Three lower bounds compared for a quadratic-plus-quartic potential in two dimensions

(a) A particle in two dimensions has H = −∇² + V with V = r⁴ − r²/2 (ħ²/2m = 1). E₀ is its lowest energy. Bound E₀ by a solvable potential, by a factorization and by Temple's inequality.
(b) E₀ is its lowest energy with angular momentum ℓ = 3. The rest is as in (a).

Bounds are rounded outwards (lower ones down, upper ones up), and energy variances are rounded up. Gaps, percentages and ratios of misses come from the rounded numbers as printed.

(a) The ground state has no node, so work among radial states. Here ∇²ψ = ψ″ + ψ′/r, with weight r.

The harmonic potential V₀ = r² has levels eₙ = 4n + 2. Since
  V − V₀ + 9/16 = r⁴ − 3r²/2 + 9/16 = (r² − 3/4)² ≥ 0
min–max gives E₀ ≥ 2 − 9/16 = 23/16.

For real W(r), integrating ‖ψ′ + Wψ‖² by parts gives H = A†A + U, with A = d/dr + W and U = V + div W − W², where div W = W′ + W/r (it is enough to treat ψ that vanish near r = 0). As A†A ≥ 0, E₀ ≥ inf U, and a number lies under U if the difference can be written with no negative term. With W = br² + ar, U = (1 − b²)r⁴ − 2abr³ − (a² + 1/2)r² + 3br + 2a, and inf U is largest near a = 0.901 and b = 0.401. For W = r²/3 + 11r/12,
  div W = r + 11/6 and W² = r⁴/9 + 11r³/18 + 121r²/144
  U = 8r⁴/9 − 11r³/18 − 193r²/144 + r + 11/6
  U − 7/4 = 8r⁴/9 − 11r³/18 − 193r²/144 + r + 1/12 = (r − 1)²(8r²/9 + 7r/6 + 1/12) + r²/48 ≥ 0
so E₀ ≥ 7/4 = 1.75.

Let E₁ be the next level in this sector. The harmonic potential V₀ = 4r² has levels eₙ = 2(4n + 2). Since
  V − V₀ + 41/8 = r⁴ − 9r²/2 + 41/8 = (r² − 9/4)² + 1/16 ≥ 0
min–max gives E₁ ≥ 12 − 41/8 = 55/8. If E₁ ≥ ρ, then (H − E₀)(H − ρ) ≥ 0, so a state of mean energy η < ρ and variance σ² gives Temple's bounds η − σ²/(ρ − η) ≤ E₀ ≤ η.

For ψ = (1 + 3r²/4)φ with φ = e^(−9r²/8), (H − 2)ψ = (3r⁶/4 − 203r⁴/64 + 49r²/16 − 1/2)φ. Averaging over the normalized φ², ⟨rⁿ⁺²⟩/⟨rⁿ⟩ = 2(n + 2)/9, so ⟨r²⟩ = 4/9, ⟨r⁴⟩ = 32/81, ⟨r⁶⟩ = 128/243, ⟨r⁸⟩ = 2048/2187, ⟨r¹⁰⟩ = 40960/19683 and ⟨r¹²⟩ = 327680/59049. Then
  ‖ψ‖² = ⟨9r⁴/16 + 3r²/2 + 1⟩ = 2/9 + 2/3 + 1 = 17/9
  (ψ, (H − 2)ψ) = ⟨9r⁸/16 − 417r⁶/256 − 7r⁴/8 + 43r²/16 − 1/2⟩ = 128/243 − 139/162 − 28/81 + 43/36 − 1/2 = 17/972
  ‖(H − 2)ψ‖² = ⟨9r¹²/16 − 609r¹⁰/128 + 60025r⁸/4096 − 10331r⁶/512 + 3213r⁴/256 − 49r²/16 + 1/4⟩ = 20480/6561 − 64960/6561 + 60025/4374 − 10331/972 + 119/24 − 49/36 + 1/4 = 8519/52488
so η = 2 + (17/972)/(17/9) = 217/108 and σ² = (8519/52488)/(17/9) − (1/108)² < 0.0859. Thus E₀ ≥ 217/108 − 0.0859/(55/8 − 217/108) > 1.9916.

So 1.9916 ≤ E₀ ≤ 2.0093, a gap of 0.86% of the zero-point energy (2.07). Numerically (uncertified) E₀ ≈ 2.00598. On the same scale the lower bounds 1.4375, 1.7500 and 1.9916 miss it by 27%, 12% and 0.69%, and the upper by 0.16%. Here Temple's inequality comes 0.25598/0.01438 ≈ 18 times closer than the factorization.

(b) Writing ψ = r³e^(3iθ)f(r) makes f a radial function in 8 dimensions, with ∇²f = f″ + 7f′/r and weight r⁷.

The harmonic potential V₀ = 4r² has levels eₙ = 2(4n + 8). Since
  V − V₀ + 81/16 = r⁴ − 9r²/2 + 81/16 = (r² − 9/4)² ≥ 0
min–max gives E₀ ≥ 16 − 81/16 = 175/16.

For real W(r), integrating ‖f′ + Wf‖² by parts gives H = A†A + U, with A = d/dr + W and U = V + div W − W², where div W = W′ + 7W/r (it is enough to treat f that vanish near r = 0). With W = kr² + br + a, U = (1 − k²)r⁴ − 2bkr³ − (2ak + b² + 1/2)r² + (9k − 2ab)r + 8b − a² + 7a/r, and inf U is largest near a = 0.403, b = 0.530 and k = 0.819. For W = 41r²/50 + 53r/100 + 2/5,
  div W = 369r/50 + 106/25 + 14/(5r) and W² = 1681r⁴/2500 + 2173r³/2500 + 9369r²/10000 + 53r/125 + 4/25
  U = 819r⁴/2500 − 2173r³/2500 − 14369r²/10000 + 1739r/250 + 102/25 + 14/(5r)
  r(U − 1482/125) = 819r⁵/2500 − 2173r⁴/2500 − 14369r³/10000 + 1739r²/250 − 972r/125 + 14/5 = (r − 1)²[(r − 5/3)²(819r/2500 + 189/500) + (1/2)(r − 737/400)² + 2311/320000] + (243/8000)(r − 11/9)² ≥ 0
so E₀ ≥ 1482/125 = 11.856.

The harmonic potential V₀ = 4r² has levels eₙ = 2(4n + 8). Since
  V − V₀ + 41/8 = r⁴ − 9r²/2 + 41/8 = (r² − 9/4)² + 1/16 ≥ 0
min–max gives E₁ ≥ 24 − 41/8 = 151/8.

For f = (1 + 2r²/3)φ with φ = e^(−4r²/3), (H − 12)f = (2r⁶/3 − 110r⁴/27 + 103r²/18 − 4/3)φ. Averaging over the normalized φ², ⟨rⁿ⁺²⟩/⟨rⁿ⟩ = 3(n + 8)/16, so ⟨r²⟩ = 3/2, ⟨r⁴⟩ = 45/16, ⟨r⁶⟩ = 405/64, ⟨r⁸⟩ = 8505/512, ⟨r¹⁰⟩ = 25515/512 and ⟨r¹²⟩ = 688905/4096. Then
  ‖f‖² = ⟨4r⁴/9 + 4r²/3 + 1⟩ = 5/4 + 2 + 1 = 17/4
  (f, (H − 12)f) = ⟨4r⁸/9 − 166r⁶/81 − 7r⁴/27 + 29r²/6 − 4/3⟩ = 945/128 − 415/32 − 35/48 + 29/4 − 4/3 = −51/128
  ‖(H − 12)f‖² = ⟨4r¹²/9 − 440r¹⁰/81 + 17662r⁸/729 − 11762r⁶/243 + 14129r⁴/324 − 412r²/27 + 16/9⟩ = 76545/1024 − 17325/64 + 309085/768 − 29405/96 + 70645/576 − 206/9 + 16/9 = 5335/3072
so η = 12 + (−51/128)/(17/4) = 381/32 and σ² = (5335/3072)/(17/4) − (3/32)² < 0.4. Thus E₀ ≥ 381/32 − 0.4/(151/8 − 381/32) > 11.848.

So 11.856 ≤ E₀ ≤ 11.907, a gap of 0.43% of the height above the bottom of the well (11.9). Numerically (uncertified) E₀ ≈ 11.8830. On the same scale the lower bounds 10.937, 11.856 and 11.848 miss it by 7.9%, 0.23% and 0.29%, and the upper by 0.20%. Here the factorization comes 0.035/0.027 ≈ 1.3 times closer than Temple's inequality.